Delsarte–Yudin bounds for 72 axes on ℝP⁸ with the long-range repulsion −r

N = 72 undirected axes in ℝ⁹ act as classical particles. Two at an angle θ have the distance r = sin θ. The energy E sums −r over all 2556 pairs, and E₀ is its minimum.

Bounds are rounded outwards (lower ones down, upper ones up). Gaps come from the printed bounds, and shares of the gap are rounded so that they add up.

With t = cos²θ, a pair has f(t) = −(1 − t)^(1/2). The zonal polynomials of ℝP⁸ are P₁ = (9t − 1)/8, P₂ = (143t² − 66t + 3)/80, P₃ = (221t³ − 195t² + 39t − 1)/64, P₄ = (969t⁴ − 1292t³ + 510t² − 60t + 1)/128, … By the addition theorem, each structure factor S_k = 1 + (1/36) Σ_pairs P_k(t) is a sum of squares. For h = Σ c_k P_k,
E = 2592 c₀ − 36 h(1) + Σ_pairs (f − h) + 36 Σ_(k≥1) c_k S_k,
so E₀ ≥ 2592 c₀ − 36 h(1) if h ≤ f and c₁, c₂, … ≥ 0.

Where should h touch f? The uniform moments are ⟨t^j⟩ = 1/9, 1/33, 5/429, … If S₁ to S_m vanished, a particle's 71 partners would have Σ t^j = 72⟨t^j⟩ − 1 = 7, 13/11, −23/143, … up to j = m. Rule m, the Gauss or Radau quadrature for these sums, puts w partners at each root t of a polynomial. As f's derivatives are nonnegative, its Hermite interpolant there is an h ≤ f. Each has c_k ≥ 0, and proves E₀ ≥ 36 Σ w f. The last column is the rule's own 1 + Σ w P_(m+1)(t), which no real configuration can make negative. All entries are calculated from the unrounded t and w.
m | polynomial | t (w) | f(t) | lower bound | S_(m+1)
1 | 71t − 7 | 0.099 (71) | −0.9494 | −2426.74 | −0.88
2 | t(77t − 13) | 0 (29.54), 0.169 (41.46) | −1.000, −0.9117 | −2424.1791 | 1.2
At m = 3, 429t² + 242t − 31 has a root outside (0, 1). Rule 2 has S₄ = 1.2, S₅ = 0.68, S₆ = 1.2, S₇ = 0.90, S₈ = 1.0, and nothing negative up to k = 14, so by duality those degrees add nothing.

For an explicit h of degree 2, round the nodes to 0, 0.15, 0.15 (doubled where h is tangent). Calculated unrounded and shown to 7 decimals, f's divided differences are
order 0: −1, −0.9219544, −0.9219544
order 1: 0.5203037, 0.5423261
order 2: 0.1468163
h = −1 + 0.5203037t + 0.1468163t(t − 0.15)
= −1 + 0.4982812t + 0.1468163t²
= −0.9401864 + 0.503149 P₁ + 0.082135 P₂.
Here f − h = t(t − 0.15)² f⁽³⁾(ξ)/6 ≥ 0, h(1) = −0.3549024 and E₀ ≥ −2424.187.

The best of 540 numerical descents has, numerically, 72 inequivalent sites, with t from 0 to 0.293. Its verified energy gives −2424.1791 ≤ E₀ ≤ −2424.1016. Random positions average −2401.52, so the correlation energy (the amount that the upper bound saves) is 22.58. Relative to the correlation energy, the gap is 12% at degree 1 and 0.34% at 2.

Of the remaining gap of 0.0775, Σ (f − h) supplies 95.3% (all shares are uncertified, and from unrounded values). Here the trial's pairs are assigned to the relaxed optimum's nearest shell in t:
r | partners, relaxed | partners, trial | share of gap
0.912 | 41.5 | 36.56 | 53.6%
1.000 | 29.5 | 34.44 | 41.7%
The S_k supply 4.7%. Forbidding P_k at degree 2 adds the last column to the relative gap. A 0 means zero within the solvers' tolerance.
k | c_k | relaxed S_k | trial S_k | share of gap | loss
1 | 0.504 | 0 | 1.7×10⁻⁶ | under 0.1% | 584%
2 | 0.0840 | 0 | 0.0012 | 4.7% | 11%

No slack term can exceed the gap, so a ground state has every r ≥ 0.39 (by interval bounds on the last f − h; the trial's least is 0.841) and S₁ ≤ 0.0775/(36c₁) ≤ 0.0043.